Temple's bound by hand for the lowest Pᵉ level of charges −2, −1, +7 with masses 3, 2, 27

Particles 1, 2 and 3 have charges −2, −1, +7 and masses 3, 2, 27, and move in continuous space. With ħ = 1,
H = p₁²/6 + p₂²/4 + p₃²/54 − 14/r₁ − 7/r₂ + 2/r₁₂,
where r₁ and r₂ are measured from particle 3 and p₃ = −p₁ − p₂.
The Pᵉ sector has L = 1 and even parity. It has no s orbitals, so its continuum starts at E∞ = −66.15, the 2p energy of the pair (1, 3), whose reduced mass is 2.7. Enclose its lowest level E₁ with a single exponential, relative to the binding energy B = E∞ − E₁.

Bounds are rounded outwards (lower ones down, upper ones up). Gaps and the final percentages come from the printed numbers.

Removing the recoil. Particle 3's kinetic energy and a share of particle 1's attraction form a hydrogenic problem, with no s wave in this sector, so p₃²/54 − 1.4/r₁ ≥ −27 × 1.4²/8. That leaves an atom with a fixed centre:
H ≥ H′ = p₁²/6 + p₂²/4 − 12.6/r₁ − 7/r₂ + 2/r₁₂ − 6.615

The next level. Removing the positive term 2/r₁₂ lowers the first levels to −78.4 (2p2p), −71.594… (2p3p) and −69.212… (2p4p). On 2p2p and 2p3p, r₁₂ has the matrix D ≈ [0.3845, −0.1201; −0.1201, 0.9054], and by Cauchy–Schwarz 1/r₁₂ is at least the operator that is D⁻¹ on them and 0 elsewhere (Bazley's projection). Adding 2D⁻¹ to their energies gives [−72.974, 0.720; 0.720, −69.290], with eigenvalues −73.110 and −69.154. 2p4p and the higher states stay put, so, rounding down, E₂ ≥ −69.22. With no level in between, (H − E₁)(H + 69.22) ≥ 0, which is Temple's E₁ ≥ ⟨H⟩ − σ²/(−69.22 − ⟨H⟩) for a state with ⟨H⟩ < −69.22 and variance σ².

An uncorrelated function. Take φ = A exp(−18.9r₁ − 4.8r₂), with wⱼ = xⱼ + iyⱼ, A = w₁z₂ − z₁w₂ and θᵢ the angle at particle i:
Hφ/φ ≈ −72.3367 − 83/(45r₂) + 2/r₁₂ − 3.36 cos θ₃.
Here ⟨1/r₂⟩ = 2.4, ⟨1/r₁₂⟩ ≈ 2.27297 and ⟨cos θ₃⟩ = 0, so ⟨H⟩ ≈ −72.3367 − 4.4267 + 4.5459 = −72.2175, which rounds up to −72.217. Also ⟨1/r₁₂²⟩ ≈ 6.67746, ⟨1/r₂²⟩ = 7.68, ⟨1/(r₂r₁₂)⟩ ≈ 6.90069, ⟨cos² θ₃⟩ = 0.2 and ⟨cos θ₃/r₁₂⟩ ≈ 0.152968. The covariances of 1/r₂, 1/r₁₂ and cos θ₃ are
[1.9200, 1.4456, 0; 1.4456, 1.5111, 0.15297; 0, 0.15297, 0.20000].
Weighted by the coefficients in Hφ/φ, the diagonal gives 6.532 + 6.044 + 2.258 and the cross terms −12.721, so σ² ≈ 2.113. Subtracting 2.113/2.997 gives −72.923 ≤ E₁ ≤ −72.217.

A correlated function. Take φ = A exp(−18.9r₁ − 4.8r₂ − 0.15r₁₂):
Hφ/φ ≈ −72.3460 − 83/(45r₂) + 2.25/r₁₂ − 0.945 cos θ₁ − 0.36 cos θ₂ − 3.36 cos θ₃.
Here ⟨1/r₂⟩ ≈ 2.4708, ⟨1/r₁₂⟩ ≈ 2.3413, ⟨cos θ₁⟩ ≈ 0.23982, ⟨cos θ₂⟩ ≈ 0.94430 and ⟨cos θ₃⟩ ≈ 0.0074945, so ⟨H⟩ ≈ −72.3460 − 4.5573 + 5.2679 − 0.2266 − 0.3399 − 0.0252 = −72.2271, which rounds up to −72.227. The covariances of 1/r₂, 1/r₁₂, cos θ₁, cos θ₂ and cos θ₃ are
[2.0266, 1.5188, 0.16072, −0.083894, −6.6583e-4; 1.5188, 1.6018, −0.017895, −0.070462, 0.16072; 0.16072, −0.017895, 0.19024, −0.0074563, −0.17788; −0.083894, −0.070462, −0.0074563, 0.0092099, −0.0088777; −6.6583e-4, 0.16072, −0.17788, −0.0088777, 0.20026].
Weighted by the coefficients in Hφ/φ, the diagonal gives 6.894 + 8.109 + 0.170 + 0.001 + 2.261 and the cross terms −15.561, so σ² ≈ 1.874. Subtracting 1.874/3.007 gives −72.851 ≤ E₁ ≤ −72.227.

For scale, a separate calculation with 91 Hylleraas terms gives −72.24744 ≤ E₁ ≤ −72.24723, whose upper end gives B ≈ 6.10. These are several choices of exp(−αr₁ − βr₂ + γr₁₂), some tuned on a coarse grid:
choice | α, β, γ | E₁ ≤ | σ² | E₁ ≥ | gap/B
hydrogenic | 18.9, 6.5172…, 0 | −71.608 | 9.53 | −75.60 | 0.65
tuned for ⟨H⟩ at γ = 0 | 18.9, 5, 0 | −72.2207 | 2.111 | −72.925 | 0.12
tuned for Temple at γ = 0 | 18.9, 4.8, 0 | −72.217 | 2.113 | −72.923 | 0.12
tuned for ⟨H⟩ | 18.9, 4.8, −0.15 | −72.227 | 1.874 | −72.851 | 0.10
tuned for Temple | 18.9, 4.8, −0.15 | −72.227 | 1.874 | −72.851 | 0.10
exact cusps | 18.9, 6.5172…, 1.2 | −71.782 | 26.0 | −81.94 | 1.7

One more term, ψ = (1 + t f) A exp(−18.9r₁ − 4.8r₂ − 0.15r₁₂), with t chosen for the lower bound:
f | t | E₁ ≤ | σ² | E₁ ≥ | gap/B
r₁₂² | −0.077 | −72.224 | 1.80 | −72.824 | 0.098
r₁r₂ cos θ₃ | 0.26 | −72.230 | 1.64 | −72.775 | 0.089
r₂² | 1.1 | −72.048 | 1.895 | −72.719 | 0.11
The table leaves out f = r₁₂, (r₁ − r₂)², r₁r₂, r₁, r₂ and (r₁₂ − r₂), each of which removes under 3% of the lower bound's error. For f = r₂², in Lehmann's form, E₁ ≥ −69.22 + ‖(H + 69.22)ψ‖²/⟨ψ|H + 69.22|ψ⟩ ≈ −69.22 − (10.92 + 5.831t + 1.106t²)/(3.007 + 1.874t + 0.2219t²), which at t = 1.1 is at least −72.719.

Measured from −72.24723, that function's upper bound is 3.3% of B higher and its lower bound 7.7% lower, against 101% without repulsion. Bazley's small matrix itself gives E₁ ≥ −73.11, which is 14% lower.